Anticommuting sets for a compass model on two tetrahedra that share a corner

Each site has a spin ½ with Pauli matrices X, Y, Z, and a string is a product of these. Enclose the lowest eigenvalue E₀ of
  (a) H = −Y₁Y₂ − X₁X₃ − Z₁Z₄ − Z₂Z₃ − X₂X₄ − Z₃Z₄ − Y₄Y₅ − X₄X₆ − Y₄Y₇ − Z₅Z₆ − X₅X₇ − Z₆Z₇
  (b) H = −X₁X₂ − Y₁Y₃ − Z₁Z₄ − X₂X₃ − Y₂Y₄ − Z₃Z₄ − X₄X₅ − X₄X₆ − Y₄Y₇ − Z₅Z₆ − Z₅Z₇ − X₆X₇

Bounds are rounded outwards (lower ones down, upper ones up). Percentages come from the rounded numbers as printed.

(a) Giving each term its own lowest eigenvalue, E₀ ≥ −12. These terms anticommute:
  Y₁Y₂ with X₁X₃, Z₁Z₄, Z₂Z₃, X₂X₄
  X₁X₃ with Z₁Z₄, Z₂Z₃, Z₃Z₄
  Z₁Z₄ with X₂X₄, Y₄Y₅, X₄X₆, Y₄Y₇
  Z₂Z₃ with X₂X₄
  X₂X₄ with Z₃Z₄, Y₄Y₅, Y₄Y₇
  Z₃Z₄ with Y₄Y₅, X₄X₆, Y₄Y₇
  Y₄Y₅ with X₄X₆, Z₅Z₆, X₅X₇
  X₄X₆ with Y₄Y₇, Z₅Z₆, Z₆Z₇
  Y₄Y₇ with X₅X₇, Z₆Z₇
  Z₅Z₆ with X₅X₇
  X₅X₇ with Z₆Z₇
A sum Σ aP of mutually anticommuting strings squares to Σ a², so it is at least −√(Σ a²). Splitting the terms into such groups,
  −Y₁Y₂ − X₁X₃ − Z₂Z₃ ≥ −√(1 + 1 + 1) = −√3
  −X₂X₄ − Z₁Z₄ ≥ −√(1 + 1) = −√2
  −Z₃Z₄ − Y₄Y₅ − X₄X₆ ≥ −√(1 + 1 + 1) = −√3
  −X₅X₇ − Z₆Z₇ − Y₄Y₇ ≥ −√(1 + 1 + 1) = −√3
  −Z₅Z₆ ≥ −1
and E₀ ≥ −1 − √2 − 3√3 ≥ −7.6104.

Putting a = ⟨P⟩ gives Σ⟨P⟩² ≤ 1 on any such set. These inequalities can be added with weights, even where the sets overlap. The weighted sets
  5 × {Y₁Y₂, X₁X₃, Z₂Z₃}
  1 × {Y₁Y₂, X₁X₃, Z₁Z₄}
  2 × {Y₁Y₂, Z₁Z₄, X₂X₄}
  1 × {X₂X₄, Z₃Z₄, Y₄Y₅}
  2 × {Z₁Z₄, Y₄Y₅, X₄X₆}
  1 × {Z₃Z₄, Y₄Y₅, X₄X₆}
  4 × {Y₄Y₅, X₄X₆, Z₅Z₆}
  1 × {Y₄Y₅, Z₅Z₆, X₅X₇}
  3 × {X₂X₄, Z₃Z₄, Y₄Y₇}
  5 × {Y₄Y₇, X₅X₇, Z₆Z₇}
add up to 8⟨Y₁Y₂⟩² + 6⟨X₁X₃⟩² + 5⟨Z₁Z₄⟩² + 5⟨Z₂Z₃⟩² + 6⟨X₂X₄⟩² + 5⟨Z₃Z₄⟩² + 9⟨Y₄Y₅⟩² + 7⟨X₄X₆⟩² + 8⟨Y₄Y₇⟩² + 5⟨Z₅Z₆⟩² + 6⟨X₅X₇⟩² + 5⟨Z₆Z₇⟩² ≤ 25. By Cauchy–Schwarz, with each squared coupling divided by its coefficient in that sum,
  ⟨H⟩² ≤ 25·(1/8 + 1/6 + 1/5 + 1/5 + 1/6 + 1/5 + 1/9 + 1/7 + 1/8 + 1/5 + 1/6 + 1/5) = 12625/252,
so E₀ ≥ −7.0781.

For an upper bound, take these blocks side by side (unnormalized, with Z = 1 on ↑):
  5|↑↑↑⟩ + |↓↑↓⟩ − |↓↓↑⟩ on sites 1, 2 and 3, with ⟨Z₁⟩ = ⟨Z₂Z₃⟩ = 23/27, ⟨X₂⟩ = 0, ⟨Z₃⟩ = 25/27, ⟨X₁X₃⟩ = ⟨Y₁Y₂⟩ = 10/27
  |↑↑↑⟩ + 6|↑↓↓⟩ + |↓↑↓⟩ + |↓↓↑⟩ on sites 4, 5 and 7, with ⟨X₄⟩ = 0, ⟨Z₄⟩ = 35/39, ⟨Z₅⟩ = ⟨Z₇⟩ = −35/39, ⟨Y₄Y₅⟩ = ⟨Y₄Y₇⟩ = 10/39, ⟨X₅X₇⟩ = 14/39
  |↓⟩ on site 6, with ⟨X₆⟩ = 0, ⟨Z₆⟩ = −1
A term's mean is the product of its parts' means in the blocks. This gives ⟨H⟩ = −10/27 − 10/27 − (23/27)·(35/39) − 23/27 − (25/27)·(35/39) − 10/39 − 10/39 − (−35/39)·(−1) − 14/39 − (−1)·(−35/39) = −685/117 ≤ −5.8547.

Hence −7.0781 ≤ E₀ ≤ −5.8547, a gap of 21% of the trial energy's depth below the spectrum's mean (at 0). Numerically (uncertified) E₀ ≈ −6.4413, so the lower bound has 52% of the slack.

(b) Term by term, E₀ ≥ −12. These terms anticommute:
  X₁X₂ with Y₁Y₃, Z₁Z₄, Y₂Y₄
  Y₁Y₃ with Z₁Z₄, X₂X₃, Z₃Z₄
  Z₁Z₄ with Y₂Y₄, X₄X₅, X₄X₆, Y₄Y₇
  X₂X₃ with Y₂Y₄, Z₃Z₄
  Y₂Y₄ with Z₃Z₄, X₄X₅, X₄X₆
  Z₃Z₄ with X₄X₅, X₄X₆, Y₄Y₇
  X₄X₅ with Y₄Y₇, Z₅Z₆, Z₅Z₇
  X₄X₆ with Y₄Y₇, Z₅Z₆
  Y₄Y₇ with Z₅Z₇, X₆X₇
  Z₅Z₆ with X₆X₇
  Z₅Z₇ with X₆X₇
Grouping the terms,
  −X₂X₃ − Y₁Y₃ − Z₃Z₄ ≥ −√(1 + 1 + 1) = −√3
  −Z₁Z₄ − Y₂Y₄ − X₄X₅ ≥ −√(1 + 1 + 1) = −√3
  −X₄X₆ − Z₅Z₆ ≥ −√(1 + 1) = −√2
  −X₆X₇ − Z₅Z₇ − Y₄Y₇ ≥ −√(1 + 1 + 1) = −√3
  −X₁X₂ ≥ −1
and E₀ ≥ −1 − √2 − 3√3 ≥ −7.6104.

The weighted sets
  3 × {X₁X₂, Y₁Y₃, Z₁Z₄}
  1 × {Y₁Y₃, X₂X₃, Z₃Z₄}
  2 × {X₂X₃, Y₂Y₄, Z₃Z₄}
  1 × {Z₁Z₄, Y₂Y₄, X₄X₅}
  1 × {Y₂Y₄, Z₃Z₄, X₄X₅}
  3 × {X₄X₆, Z₅Z₆}
  1 × {X₄X₅, Y₄Y₇, Z₅Z₇}
  3 × {Y₄Y₇, Z₅Z₇, X₆X₇}
add up to 3⟨X₁X₂⟩² + 4⟨Y₁Y₃⟩² + 4⟨Z₁Z₄⟩² + 3⟨X₂X₃⟩² + 4⟨Y₂Y₄⟩² + 4⟨Z₃Z₄⟩² + 3⟨X₄X₅⟩² + 3⟨X₄X₆⟩² + 4⟨Y₄Y₇⟩² + 3⟨Z₅Z₆⟩² + 4⟨Z₅Z₇⟩² + 3⟨X₆X₇⟩² ≤ 15. By Cauchy–Schwarz,
  ⟨H⟩² ≤ 15·(1/3 + 1/4 + 1/4 + 1/3 + 1/4 + 1/4 + 1/3 + 1/3 + 1/4 + 1/3 + 1/4 + 1/3) = 105/2,
so E₀ ≥ −√210/2 ≥ −7.2457.

For an upper bound, take these blocks side by side:
  |↑⟩ + |↓⟩ on site 1, with ⟨X₁⟩ = 1, ⟨Y₁⟩ = ⟨Z₁⟩ = 0
  4|↑↑↑⟩ − 2|↑↑↓⟩ + 3|↑↓↑⟩ − 3|↑↓↓⟩ + 3|↓↑↑⟩ − 3|↓↑↓⟩ + 2|↓↓↑⟩ − 4|↓↓↓⟩ on sites 2, 3 and 4, with ⟨X₂⟩ = 18/19, ⟨Y₃⟩ = ⟨Y₄⟩ = ⟨Z₄⟩ = 0, ⟨X₄⟩ = −17/19, ⟨X₂X₃⟩ = 17/19, ⟨Y₂Y₄⟩ = ⟨Z₃Z₄⟩ = 6/19
  2|↑↑↑⟩ − |↑↑↓⟩ − |↑↓↑⟩ + |↑↓↓⟩ − |↓↑↑⟩ + |↓↑↓⟩ + |↓↓↑⟩ − 2|↓↓↓⟩ on sites 5, 6 and 7, with ⟨X₅⟩ = ⟨X₆⟩ = −6/7, ⟨Y₇⟩ = 0, ⟨Z₅Z₆⟩ = ⟨Z₅Z₇⟩ = 3/7, ⟨X₆X₇⟩ = 6/7
This gives ⟨H⟩ = −18/19 − 17/19 − 6/19 − 6/19 − (−17/19)·(−6/7) − (−17/19)·(−6/7) − 3/7 − 3/7 − 6/7 = −761/133 ≤ −5.7218.

Hence −7.2457 ≤ E₀ ≤ −5.7218, a gap of 27% of the trial energy's depth below the spectrum's mean (at 0). Numerically E₀ ≈ −6.5232, so the upper bound has 53% of the slack.